Raising a lower bound one Pauli string at a time: 8 electrons in 8 orbitals of VHO₂ with its V–H bond stretched to 2.90 Å

VHO₂, trigonal planar at the metal, with its V–H bond stretched from 1.68 to 2.90 Å. It lies in the yz plane. Bond lengths in Å: V–O3, V–O4 1.61. We keep 8 electrons in 8 delocalized RHF/def2-SVP orbitals, named by their main parts, and freeze the other 32. Filled in the mean field: 1 = σ(V–O3) + σ(V–O4), 2 = σ(V–O3) − σ(V–O4), 3 = p(O3), 4 = σ(V–H). Empty: 5 = dxz(V), 6 = σ*(V–H), 7 = σ*(O3–V–O4), 8 = σ*′(O3–V–O4).

We keep only the states in which each of the orbital pairs (1, 8), (2, 7) and (4, 6) holds one up and one down electron. Orbital 3 stays full. Orbital 5 stays empty. Each electron is then a qubit, which is 0 in the first orbital of its pair and 1 in the second. Qubits 1, 2 and 3 are the pairs' up electrons, and 4, 5 and 6 their down electrons. Leaving out states can only raise the energy, so a lower bound for these qubits is not one for the whole active space. In Pauli strings, with rounded coefficients in millihartree and without its constant or any very small terms, H is defined as the average of this sum and its image under the exchange of qubits 1 ↔ 4, 2 ↔ 5 and 3 ↔ 6:
−155 X1 − 748 Z1 − 220 X2 − 623 Z2 + 110 X3 − 192 Z3 + 47 X1X2 + 4 X1Z2 − 7 Y1Y2 − 6 Z1X2 − 19 Z1Z2 − 27 X1X3 + 10 X1Z3 + 4 Y1Y3 + 5 Z1X3 − 25 Z1Z3 + 65 X1X4 + 68 X1Z4 + 31 Z1Z4 + 160 X1X5 + 53 X1Z5 + 85 Z1X5 + 41 Z1Z5 − 41 X1X6 + 20 X1Z6 + 8 Z1X6 − 14 Z1Z6 − 59 X2X3 + 31 X2Z3 − 13 Z2X3 + 4 Z2Z3 + 124 X2X5 + 77 X2Z5 + 21 Z2Z5 − 62 X2X6 + 33 X2Z6 − 15 Z2X6 + 5 Z2Z6 + 100 X3X6 − 95 X3Z6 + 38 Z3Z6

E₀ is the lowest eigenvalue of this H. Its energy is linear in the moments, the expectation values of Pauli strings. As H is real, we can take the state to be real, so that strings with an odd number of Y's have moment zero. We also average the state over the exchange, so that a string and its image have the same moment. Minimizing ⟨H⟩ over all values of the moments that meet a chosen set of necessary conditions is a semidefinite program, and gives a lower bound (the moment or sum-of-squares hierarchy, or bootstrap).

The conditions that we impose are:
- Box bounds: every moment is within ±1.
- The square O†O has ⟨O†O⟩ ≥ 0 for every real combination O of the operators in a chosen basis, so that their moment matrix ⟨A†B⟩ is positive semidefinite. The basis can hold 1 and any string on one or two qubits, times i if it has an odd number of Y's. Products follow from X² = Y² = Z² = 1, XY = iZ, YZ = iX and ZX = iY. A moment enters the program when it first appears in H or in a condition, so a larger basis can bring new unknowns. So we test a candidate on the known part of its matrix, leaving out the operators whose products with it are new moments.

This H is small enough to diagonalize, so we do that first. To make a trial state, we take the main kets of the exact lowest state, and optimize and round their amplitudes. This trial state, which we don't normalize, gives an upper bound. Its kets give the qubits in order, with Z = 1 on 0 and Z = −1 on 1.
ψ = 200|000000⟩ − 48|001001⟩ − 20|010010⟩ + 17|001000⟩ + 16|000001⟩ − 11|010100⟩ − 11|100010⟩ − 8|100100⟩ + 5|001010⟩ + 5|010001⟩ + 5|011011⟩ + 4|011000⟩ + 4|001100⟩ + 4|100001⟩ + 4|000011⟩ + 3|011101⟩ + 3|101011⟩ − 2|011001⟩ + 2|101101⟩ − 2|001011⟩ − |010000⟩ − |110000⟩ − |000010⟩ − |110010⟩ − |101010⟩ − |011010⟩ − |000110⟩ − |010110⟩ + |110110⟩ − |011110⟩ − |010011⟩ − |110011⟩
Its energy is U ≈ −1532.717, and its correlation energy, counted from its first ket, is 52. By the gap we mean U minus the lower bound, and by a gain or loss a rise or fall of the lower bound. We also use E₀ to judge our progress and decide when to stop.

We start with these operators in the basis:
Basis: 1, X1, Z1, X2, Z2, X3, Z3, X4, Z4, X5, Z5, X6, Z6, X1X2, X1X4, X1Z4, Z1X4, Z1Z4, X1X5, X1Z5, Z1X5, Z1Z5, X1X6, X2X3, X2Z3, X2X4, X2Z4, Z2X4, Z2Z4, X2X5, X2Z5, Z2X5, X2X6, X2Z6, X3X4, X3X5, Z3X5, X3X6, X3Z6, Z3X6, Z3Z6, X4X5, X5X6, X5Z6
The bound is then −1552.02.

At each step we look for single operators or small groups that would rule out the current minimizer, and shortlist them, mainly by cheap estimates that use ψ. We try each candidate by solving again, and keep the one that raises the bound most per operator. Those that we show or work through are picked afterwards: the winner, and a sample that favours large gains and violations. Choices are made before rounding, and ties or very near ties are broken arbitrarily. Gains, losses and computed bounds follow from the rounded gaps, so a very small gain or loss shows as zero. Moments, matrix entries, weights and other diagnostics are each rounded from unrounded values, so they can disagree in the last digits, or show as zero when small. Numbers are computed in floating point unless they are called proved. Proved bounds are rounded outwards, and the windows between them come from the printed numbers, as do percentages. By the minimizer we mean the optimal moments, taken near their analytic centre if they aren't unique.

The dual solution is a certificate: it writes ⟨H⟩ as the bound plus nonnegative terms, such as weighted squares. A term's slack is its value in ψ, so the slacks add up to the gap and show where the bound, or ψ, falls short. In a tight certificate, an operator's square can therefore have a large weight only if the operator nearly annihilates ψ. A certificate's split into squares isn't unique, so squares that we quote in different places can come from different splits.

Step 1. The gap is 19.30. We try 29 candidates, and show 12.
Terms with most slack, taking at most one from each block: 7.0(1 − ⟨Y1Y2⟩) has 6.8; 4.0(1 + ⟨Y1Y3⟩) has 3.9.
(a) The minimizer has ⟨Y1Y2⟩ = 1 (0.03 in ψ; coefficient −7 in ⟨H⟩, counting every term with this moment), ⟨Z1⟩ = 0.99, ⟨X1X2Z5⟩ = 0.01 and ⟨Z1Z2Z5⟩ = 0.99. For O = Z2 + iY1X2 + 0.6 X1X2 − 0.6 Z1Z5,
⟨O†O⟩ = 2.72 − 2⟨Y1Y2⟩ − 1.2⟨Z1Z2Z5⟩ − 1.2⟨Z1⟩ − 1.2⟨X1X2Z5⟩ = 2.72 − 2.00 − 1.19 − 1.19 − 0.01 = −1.67, against 0.32 in ψ.
Adding iY1X2 would bring in the new moments ⟨Y1Y2X4⟩, ⟨Y1Y2Z4⟩ and ⟨Y1Y2X5⟩, and constrain ⟨Y1Y2⟩, whose box-bound term has slack 6.8. It gains 12.27.
(b) For O = Z4 + Y4Y5 − 1.4,
⟨O†O⟩ = 3.96 − 2.8⟨Z1⟩ − 2.8⟨Y1Y2⟩ = 3.96 − 2.77 − 2.80 = −1.61, against 1.1 in ψ.
Adding Y4Y5 would bring in 18 new moments, and constrain ⟨Y1Y2⟩, whose box-bound term has slack 6.8. It gains 10.49.
Gains from other candidates: Y1Y2 → 10.49; iY1Z2 → 9.85; iZ1Y2 → 6.77; iX1Y3 → 6.52; iX4Y5 → 7.16; iY4X5 → 12.27; iY4Z5 → 9.85; Z4Z5 → 6.83; iX4Y6 → 6.52; iZ4Y6 → 4.33.
We keep iY1X2. To see why iY1X2 and X1X2 go together, note that iY1X2|000000⟩ = −X1X2|000000⟩. So this ket of ψ is annihilated by iY1X2 + X1X2. Its square averages to 0.020 in ψ, against 1.0 for iY1X2 alone. The new certificate has iY1X2 in the square of X1X2 + 0.99 iY1X2 + 0.12 X2X5 + 0.11 X2X4 + …, with weight 177.

Step 2. The gap is 7.03. We try 30 candidates, and show 11.
(a) The minimizer has ⟨Y1Y3⟩ = −1 (−0.01 in ψ; coefficient 4 in ⟨H⟩), ⟨X1X3⟩ = 0.00 and ⟨Z1Z3⟩ = 0.91. For O = iY4Z6 + 0.7 X4 + 0.7 X6,
⟨O†O⟩ = 1.98 − 1.4⟨Z1Z3⟩ + 1.4⟨Y1Y3⟩ + 0.98⟨X1X3⟩ = 1.98 − 1.27 − 1.40 + 0.00 = −0.69, against 0.73 in ψ.
Adding iY4Z6 would bring in 6 new moments, and constrain ⟨Y1Y3⟩, whose box-bound term has slack 3.9. It gains 5.06.
(b) The minimizer has ⟨X1X3Z6⟩ = 0.02 and ⟨Z1Z3Z6⟩ = 0.96. For O = iZ1Y3 + 0.7 X1 + 0.7 X3Z6,
⟨O†O⟩ = 1.98 + 1.4⟨Y1Y3⟩ − 1.4⟨Z1Z3Z6⟩ + 0.98⟨X1X3Z6⟩ = 1.98 − 1.40 − 1.34 + 0.02 = −0.74, against 0.62 in ψ.
Adding iZ1Y3 would bring in 6 new moments, and constrain ⟨Y1Y3⟩, whose box-bound term has slack 3.9. It gains 5.53.
Gains from other candidates: iY4 and iY6 → 5.21; iY1Z3 → 5.08; iZ1Y4 and iZ1Y6 → 5.91; iZ1Y6 → 1.90; iX2Y3 → 4.32; iZ3Y4, iZ3Y6 and iZ4Y6 → 5.88; iY3X6 → 1.59; iY4Z5 → 0.26; iZ4Y6 → 5.53.
We keep iZ1Y3. Note that iZ1Y3|000000⟩ = −X3|000000⟩. So this ket of ψ is annihilated by iZ1Y3 + X3. Its square averages to 0.26 in ψ, against 1.0 for iZ1Y3 alone. The new certificate has iZ1Y3 in the square of X3 + 0.86 iZ1Y3 + 0.56 X6 − 0.33 Z1X5 + …, with weight 18.

If a square averages to −v at the minimizer, forcing it up to zero should raise the bound by about kv²/2, where k is its stiffness. A new operator often gains more than that, since it allows other squares too. One extra solve gives the stiffness of every square: 1/k = gᵀ(∇²Φ)⁻¹g, where g is the gradient of that average with respect to the independent moments, and Φ = −μ Σ log det is the interior-point solver's barrier, summed over the blocks and scalar inequalities, at the central path's point with μ = gap/200. These estimates can be a poor guide, so we leave them out at steps where box bounds account for much of the gap, and out of a step's table, or its set of worked examples, if that has an estimate far above the gap.

Step 3. The gap is 1.499. We try 29 candidates, and show 6.
The minimizer has ⟨Y1Y3⟩ = −0.135 (−0.01 in ψ; coefficient 4 in ⟨H⟩), ⟨Z1⟩ = 0.988, ⟨X1X3Z6⟩ = 0.051 and ⟨Z1Z3Z6⟩ = 0.96. For O = X1 + iY1 + 0.7 iZ1Y3 + 0.6 X3Z6,
⟨O†O⟩ = 2.85 − 2⟨Z1⟩ + 1.4⟨Y1Y3⟩ + 1.2⟨X1X3Z6⟩ − 0.84⟨Z1Z3Z6⟩ = 2.850 − 1.976 − 0.189 + 0.061 − 0.806 = −0.060, against 0.048 in ψ.
Adding iY1 would give the enlarged matrix the lowest eigenvalue −0.071, whose eigenvector's square has stiffness 69, which suggests a gain of 0.17. It gains 0.530.
Gains from other candidates: iY2 → 0.339; iX1Y3 → 0.344; iY1Z3 → 0.373; iY1X4 → 0.081; iY4Z6 → 0.204.
We keep iY1. Note that iY1|000000⟩ = −X1|000000⟩. So this ket of ψ is annihilated by iY1 + X1. Its square averages to 0.020 in ψ, against 1.0 for iY1 alone. The new certificate has iY1 in the square of iY1 + 0.97 X1 − 0.2 Z1 + 0.12 Z1X5 + …, with weight 274, and its cross terms with iY1 supply 63 of the coefficient 160 of ⟨X1X5⟩ in ⟨H⟩.

Step 4. The gap is 0.969. We try 29 candidates, and show 10.
Terms with most slack: the square of iY1 + 0.97 X1 − 0.21 Z1 + 0.38 + … with weight 222 has 0.30.
The off-diagonal moments that lower the minimizer's energy most, relative to ψ, are ⟨X1X5⟩ = −0.112 (−0.106 in ψ; coefficient 160 in ⟨H⟩), ⟨X1Z4⟩ = −0.004 (0.004 in ψ; coefficient 68 in ⟨H⟩), ⟨X1X3⟩ = 0.003 (−0.013 in ψ; coefficient −27 in ⟨H⟩) and ⟨X1X4⟩ = −0.083 (−0.077 in ψ; coefficient 65 in ⟨H⟩).
The minimizer has ⟨X1X3X4Z6⟩ = −0.043 (−0.008 in ψ; coefficient 0 in ⟨H⟩), ⟨Y1Y3X4⟩ = −0.037 (−0.008 in ψ; coefficient 0 in ⟨H⟩), ⟨Z1⟩ = 0.989 and ⟨Z1Z3Z6⟩ = 0.961. For O = X1X4 + iY1X4 + 0.7 iZ1Y3 + 0.7 X3Z6,
⟨O†O⟩ = 2.98 − 2⟨Z1⟩ + 1.4⟨Y1Y3X4⟩ + 1.4⟨X1X3X4Z6⟩ − 0.98⟨Z1Z3Z6⟩ = 2.980 − 1.978 − 0.052 − 0.060 − 0.942 = −0.052, against 0.037 in ψ.
Adding iY1X4 would bring in the new moments ⟨Y1X2Y4⟩ and ⟨Y1Z2Y4⟩, and give eigenvalue −0.065 and stiffness 7.1, so we expect 0.015. It gains 0.078.
Other candidates:
add | lowest eigenvector of the enlarged matrix | eigenvalue −v | eigenvector's square in ψ | k | kv²/2 | gain
iY2 | 0.6 iY2 + 0.3 X2 + 0.2 Z2Z4 + 0.2 X2Z4 + … | −0.0067 | 0.0035 | 2500 | 0.056 | 0.222
iY3 | 0.6 iY3 + 0.3 X3Z6 + 0.3 X3 + 0.3 Z1Z5 + … | −0.013 | 0.0076 | 300 | 0.025 | 0.206
iY5 | 0.6 iY5 + 0.4 iY1 + 0.3 X5 + 0.2 Z1X5 + … | −0.0090 | 0.0033 | 1800 | 0.073 | 0.237
iY6 | 0.7 iY6 + 0.3 Z3X6 + 0.3 Z2Z4 + 0.3 X6 + … | −0.013 | 0.0064 | 280 | 0.024 | 0.192
X1X3, iX1Y3 | 0.5 X1X3 + 0.5 iX1Y3 − 0.2 X2Z4 + 0.2 X4 + … | −0.025 | 0.0075 | 55 | 0.017 | 0.168
iX1Y4 | 0.6 X1X4 + 0.6 iX1Y4 + 0.3 iZ1Y3 − 0.2 Z3Z6 + … | −0.065 | 0.029 | 7.0 | 0.015 | 0.070
iX2Y5 | 0.6 X2X5 + 0.5 iX2Y5 − 0.4 Z2 − 0.2 X3X6 + … | −0.014 | 0.0021 | 360 | 0.035 | 0.204
Y2Y5 | 0.6 X2X5 + 0.4 Y2Y5 − 0.2 Z2 + 0.6 + … | −0.0069 | 0.0013 | 2300 | 0.055 | 0.043
Z5Z6 | 0.6 Z5Z6 − 0.4 X1 + 0.3 X1Z5 − 0.2 Z1Z5 + … | −0.025 | 0.0075 | 19 | 0.006 | 0.033
We keep iY5. Note that iY5|000000⟩ = −X5|000000⟩. So this ket of ψ is annihilated by iY5 + X5. Its square averages to 0.056 in ψ, against 1.0 for iY5 alone. The new certificate has iY5 in the square of iY5 + 0.99 X5 + 0.14 X2Z5 − 0.32 + …, with weight 191, and its cross terms with iY5 supply 55 of the coefficient 124 of ⟨X2X5⟩ in ⟨H⟩.

Step 5. The gap is 0.732. We try 29 candidates, and show 8.
add | eigenvector | −v | in ψ | k | kv²/2 | gain
iY3 | 0.6 iY3 + 0.3 X3Z6 − 0.3 X4 + 0.3 X3 + … | −0.012 | 0.0045 | 260 | 0.019 | 0.103
iY4 | 0.6 iY4 + 0.6 iY1 + 0.3 X1 + 0.3 X4 + … | −0.0051 | 0.0018 | 2200 | 0.029 | 0.023
iX1Y4 | 0.6 X1X4 + 0.6 iX1Y4 + 0.3 iZ1Y3 + 0.2 X3Z6 + … | −0.066 | 0.031 | 7.1 | 0.015 | 0.062
iY1X4 | 0.6 X1X4 + 0.6 iY1X4 + 0.3 iZ1Y3 + 0.2 X3Z6 + … | −0.065 | 0.030 | 7.3 | 0.015 | 0.075
iX3Y4 | 0.6 X3X4 + 0.6 iX3Y4 − 0.2 Z1 + 0.2 X1Z5 + … | −0.024 | 0.013 | 32 | 0.009 | 0.024
iX3Y6 | 0.6 iX3Y6 + 0.4 X3X6 + 0.3 Z6 + 0.2 Z1X4 + … | −0.027 | 0.017 | 24 | 0.009 | 0.168
iY3X6 | 0.6 iY3X6 + 0.4 X3X6 + 0.3 X1Z4 + 0.3 Z3 + … | −0.028 | 0.017 | 22 | 0.009 | 0.147
iX4Y5 | 0.5 Z3 − 0.4 iX4Y5 − 0.4 X4X5 − 0.3 X3X6 + … | −0.0026 | 0.0021 | 6700 | 0.023 | 0.063
We keep iX3Y6.

Step 6. The gap is 0.564. We try 30 candidates, and show 7.
Terms with most slack: the square of X1 + 0.97 iY1 + 0.35 X5 + 0.29 iY5 + … with weight 250 has 0.22.
add | eigenvector | −v | in ψ | k | kv²/2 | gain
iY6 | 0.6 iY6 − 0.3 Z3Z6 + 0.3 X6 − 0.3 X4 + … | −0.0073 | 0.0042 | 1100 | 0.029 | 0.065
iX1Y2 | 0.5 iX1Y2 − 0.3 iY1X2 − 0.3 Z6 + 0.3 Z1 + … | −0.0045 | 0.0048 | 1800 | 0.018 | 0.069
iX1Y4 | 0.5 iX1Y4 + 0.5 X1X4 − 0.4 Z3Z6 + 0.3 iZ1Y3 + … | −0.047 | 0.0053 | 53 | 0.059 | 0.056
iY1X4 | 0.5 iY1X4 + 0.5 X1X4 − 0.4 Z3Z6 + 0.3 iZ1Y3 + … | −0.047 | 0.0052 | 53 | 0.059 | 0.068
X1Z6, X4Z6, iY4Z6 | 0.5 X4Z6 + 0.5 iY4Z6 + 0.5 X3X6 + 0.3 iX3Y6 + … | −0.021 | 0.0028 | 50 | 0.011 | 0.113
iY2Z5 | 0.6 iY2Z5 + 0.5 X2Z5 − 0.3 X5 − 0.2 iY5 + … | −0.0026 | 0.00093 | 2900 | 0.010 | 0.012
iY3Z6 | 0.6 iY3Z6 + 0.3 X3Z6 − 0.3 X1 + 0.3 Z1Z5 + … | −0.0044 | 0.0035 | 900 | 0.009 | 0.016
We keep iX1Y2. Note that iX1Y2|000000⟩ = −X1X2|000000⟩. So this ket of ψ is annihilated by iX1Y2 + X1X2. Its square averages to 0.056 in ψ, against 1.0 for iX1Y2 alone. The new certificate has iX1Y2 in the square of Z1 − 0.77 iY1 + 0.48 iX1Y2 + 0.24 X1X2 − 0.96 + …, with weight 65.

With 6 operators added, the bound is −1533.212 and the gap is 0.495. We stop here, because little is left to gain in this way.

Putting every allowed operator into the basis would leave a gap of 0.323.

To see which of the first 5 choices still matter, we take each out of the final basis in turn:
operators | gain when added | loss if removed now
iY1X2 | 12.27 | 0.083
iZ1Y3 | 5.53 | 3.97
iY1 | 0.530 | 0.470
iY5 | 0.237 | 0.215
iX3Y6 | 0.168 | 0.124

The sum-of-squares certificate for the conditions that we chose, rounded to rational numbers and verified in exact arithmetic, proves E₀ ≥ −1533.213. These are some of its main squares:
weight | operator | slack
235 | iY1 + 0.97 X1 − 0.23 Z1 − 0.1 iX1Y2 + … | 0.16
162 | X5 + 0.96 iY5 + 0.31 Z5 − 0.53 + … | 0.06
95 | Z6 + 0.52 iX3Y6 − 0.32 X3 − 0.41 + … | 0.07
64 | Z1 + 0.39 iX1Y2 + 0.35 Z5 − 1.06 + … | 0.06
52 | Z2 − 0.54 X1X2 − 0.54 iY1X2 − 1.16 + … | 0.05
36 | Z5 + 0.23 iY1X2 − 0.21 iY5 − 0.96 + … | 0.02

With the trial state, we have proved −1533.213 ≤ E₀ ≤ −1532.717, a window of 0.496, or 1.0% of ψ's correlation energy. Our earlier diagonalization gave E₀ ≈ −1533.040, so the lower bound is off by 0.173 and the upper by 0.323.